A donor with mass ratio 0.25, m = 2: a lower bound from the local energy, built term by term

An electron moves at distance r from a charge 1 fixed at the origin, and at distance ρ from the z axis. Its mass is 0.25 along z and 1 across, so throughout, the z terms of ∇² and of products of gradients are divided by 0.25. E is the lowest level with angular momentum 2 about the z axis. In the crystal's effective atomic units
  H = −∇²/2 + V, with V = −1/r.
A large variational calculation gives E ≈ −0.0432995 (computed), and the continuum for this symmetry starts at 0. The task is to prove a lower bound without a basis set.

The configurations are 0 ≤ ρ ≤ r. The lowest state is unique and has no nodes beyond those that its symmetry forces, so it is χ times a function of r and ρ, where χ = (x + iy)². As ∇²χ = 0, ∇²(χf) = χΔf, where Δf = ∇²f + 2∇χ·∇f/χ. Then
  |∇r|² = 4 − 3ρ²/r², |∇ρ|² = 1, ∇r·∇ρ = ρ/r, Δr = 6/r + 3ρ²/r³, Δρ = 5/ρ.

The local energy of φ = χ exp(−S) is
  W = Hφ/φ = V + ΔS/2 − |∇S|²/2.
For any state ψ of this form, integration by parts gives ⟨ψ|H − W|ψ⟩ = ∫|∇ψ − ψ∇φ/φ|²/2 ≥ 0, so E ≥ inf W (Barta's inequality). Here S must be finite inside the region. It may have cusps, but no kink across a surface, which would add a delta function to W. W is concave in the coefficients of S, so optimizing them is a convex problem with one constraint for each configuration, and only a few constraints are active. Adding a multiple of f to S changes W at the rate Δf/2 − ∇S·∇f. It can raise the best bound by at most its coefficient times the sum of these rates, weighted by the active constraints' Lagrange multipliers. Limits are for ε → 0⁺. Where W diverges, the constraint is that its leading coefficient is not negative, and the rates are those of that coefficient. The rates use the printed coefficients. Multipliers and optimized values are only computed. The multipliers add up to 1, apart from those where W diverges, and negligible ones are left out. “Proved” means that W ≥ the bound, with its denominators cleared, was verified rigorously for all configurations by Bernstein subdivision. Proved bounds are rounded down, and the gaps and their percentages come from the bounds and E as printed.

Start with S = αr, for which
  W = (3α − 1)/r + 3αρ²/(2r³) − 2α² + 3α²ρ²/(2r²).
With α = 0.34, E ≥ −0.232 is proved, which leaves a gap of 0.19 to the computed E.
At the optimum, the active constraints are:
  (1) r = 10, ρ = 0 (along the axis): W = −2α² + 0.3α − 0.1, multiplier 1
  (2) r = ε, ρ = 0 (at the origin, along the axis): εW → 3α − 1, multiplier 0.34
Constraint (1) lies on ρ = 0, where
  W = (3α − 1)/r − 2α².

Each new term comes from a scan of simple ones, with constants sized from the variational wave function. Every candidate in turn is added, with all the coefficients roughly optimized, and one is picked by how much of the gap it closes, with a penalty for a long Δf. The other candidates shown are sampled afterwards, favouring those that gain, but leaving out any that beat it or nearly tie. Pairs of the candidates shown are tried too, though some may be skipped. A pair is kept only if it looks clearly better than those tried that include the term picked and have no tiny coefficient. The search also tries dropping a term that it added earlier, or changing any constant in it. These tries are reported only when they are adopted.

Round 1. About 60 candidates are tried for a term βf, including these:
  f = ρ²/(r(50 + r)), Δf = 12/(r(50 + r)) − 2ρ²/(r³(50 + r)) − 9ρ⁴/(r⁵(50 + r)) − 2ρ²/(r²(50 + r)²) − 9ρ⁴/(r⁴(50 + r)²) + 8ρ²/(r(50 + r)³) − 6ρ⁴/(r³(50 + r)³).
  f = ρ²/r, Δf = 12/r − 2ρ²/r³ − 9ρ⁴/r⁵.
  f = ρ³/r², Δf = 21ρ/r² − 24ρ⁵/r⁶.
  f = r²/(10 + r), Δf = 20/(10 + r) − 22r/(10 + r)² + 9ρ²/(r(10 + r)²) + 8r²/(10 + r)³ − 6ρ²/(10 + r)³.
  f = ln(30 + ρ), Δf = 5/(ρ(30 + ρ)) − 1/(30 + ρ)². It makes εW → β/12 at r = 10 + ε, ρ = ε, so β ≥ 0.
With all the coefficients optimized again:
  f | rates at (1), (2) | weighted sum | best β | bound
  ρ²/(r(50 + r)) | 0.01, 0.12 | 0.051 | 8.6 | −0.084
  ρ²/r | 0.6, 6 | 2.6 | 0.20 | −0.080
  ρ³/r² | 0, 0 | 0 | no gain (meaning under about 1% of what is left to gain)
  r²/(10 + r) | −0.75, 0 | −0.75 | no gain
  ln(30 + ρ) | +∞, +∞ | +∞ | 6.2 | −0.048
Keep ln(30 + ρ), so that S = αr + β ln(30 + ρ).
With β = 6 and α = 0.13, E ≥ −0.048 is proved, which leaves a gap of 0.0047.
At the optimum, the active constraint is:
  (1) r = 10.6, ρ = 8.9 (at 57° to the axis): multiplier 1

Round 2. About 60 candidates are tried for a term γf, including these:
  f = ρ²/(30 + ρ), Δf = 12/(30 + ρ) − 9ρ/(30 + ρ)² + 2ρ²/(30 + ρ)³.
  f = r/(200 + ρ²), Δf = 6/(r(200 + ρ²)) + 3ρ²/(r³(200 + ρ²)) − 12r/(200 + ρ²)² − 4ρ²/(r(200 + ρ²)²) + 8rρ²/(200 + ρ²)³. It makes ε²W → −γ²/40500000 at r = 1/ε + 10, ρ = 10, so γ = 0.
  f = r²/(100 + r²), Δf = 400(500 − 3r² + 6ρ²)/(100 + r²)³.
  f = ρ⁴/(5 + r)³, Δf = 32ρ²/(5 + r)³ − 42ρ⁴/(r(5 + r)⁴) − 9ρ⁶/(r³(5 + r)⁴) − 36ρ⁶/(r²(5 + r)⁵) + 48ρ⁴/(5 + r)⁵.
  f = ρ⁴/r², Δf = 32ρ²/r² − 4ρ⁴/r⁴ − 24ρ⁶/r⁶. It makes ε²W → −2γ² at r = 1/ε, ρ = 1/ε, so γ = 0.
One more from the sample is left out, because its weighted sum of rates is unreliable.
With all the coefficients optimized again:
  f | rate at (1) | best γ | bound
  ρ²/(30 + ρ) | 0.022 | 0.080 | −0.0463
  r²/(100 + r²) | −0.0043 | −0.15 | −0.0473
  ρ⁴/(5 + r)³ | 0.092 | 0.033 | −0.0453
Keep ρ⁴/(5 + r)³, so that S = αr + β ln(30 + ρ) + γρ⁴/(5 + r)³.
With γ = 0.033, β = 4.8 and α = 0.144, E ≥ −0.04529 is proved, which leaves a gap of 0.0020.
At the optimum, the active constraints are:
  (1) r = 10.4, ρ = 10.4 (perpendicular to the axis): multiplier 0.44
  (2) r = 8.9, ρ = 7.1 (at 53° to the axis): multiplier 0.36
  (3) r = 33, ρ = 16 (at 29° to the axis): multiplier 0.2
Constraint (1) lies on r = ρ, where
  W = (9α − 2)/(2ρ) + 5β/(2ρ(30 + ρ)) − β/(2(30 + ρ)²) + 16γρ²/(5 + ρ)³ − 51γρ³/(2(5 + ρ)⁴) + 6γρ⁴/(5 + ρ)⁵ − (α + β/(30 + ρ) + 4γρ³/(5 + ρ)³ − 3γρ⁴/(5 + ρ)⁴)²/2.

Round 3. Try other constants in the term ln(30 + ρ), written as ln(k + ρ):
  k = 5: −0.04757
  k = 10: −0.04655
  k = 100: −0.04481
  k = 200: −0.04518
Keep k = 100, so that S = αr + β ln(100 + ρ) + γρ⁴/(5 + r)³.
With γ = 0.022, β = 15.2 and α = 0.1384, E ≥ −0.04486 is proved, which leaves a gap of 0.0016.

So far, S = 0.1384r + 15.2 ln(100 + ρ) + 0.022ρ⁴/(5 + r)³
gives E ≥ −0.04486. The gap is 0.83% of the first one, and 3.6% of the binding energy.

The search went further. Those steps are left out, as each gained little or was not proved, but they did lead to a better bound. The best one proved is E ≥ −0.04467, which leaves a gap of 0.0014, and comes from
  S = 0.1385r + 15.2 ln(100 + ρ) + 0.054ρ⁴/(5 + r)³ − 1.5ρ⁴/(10 + r)⁴.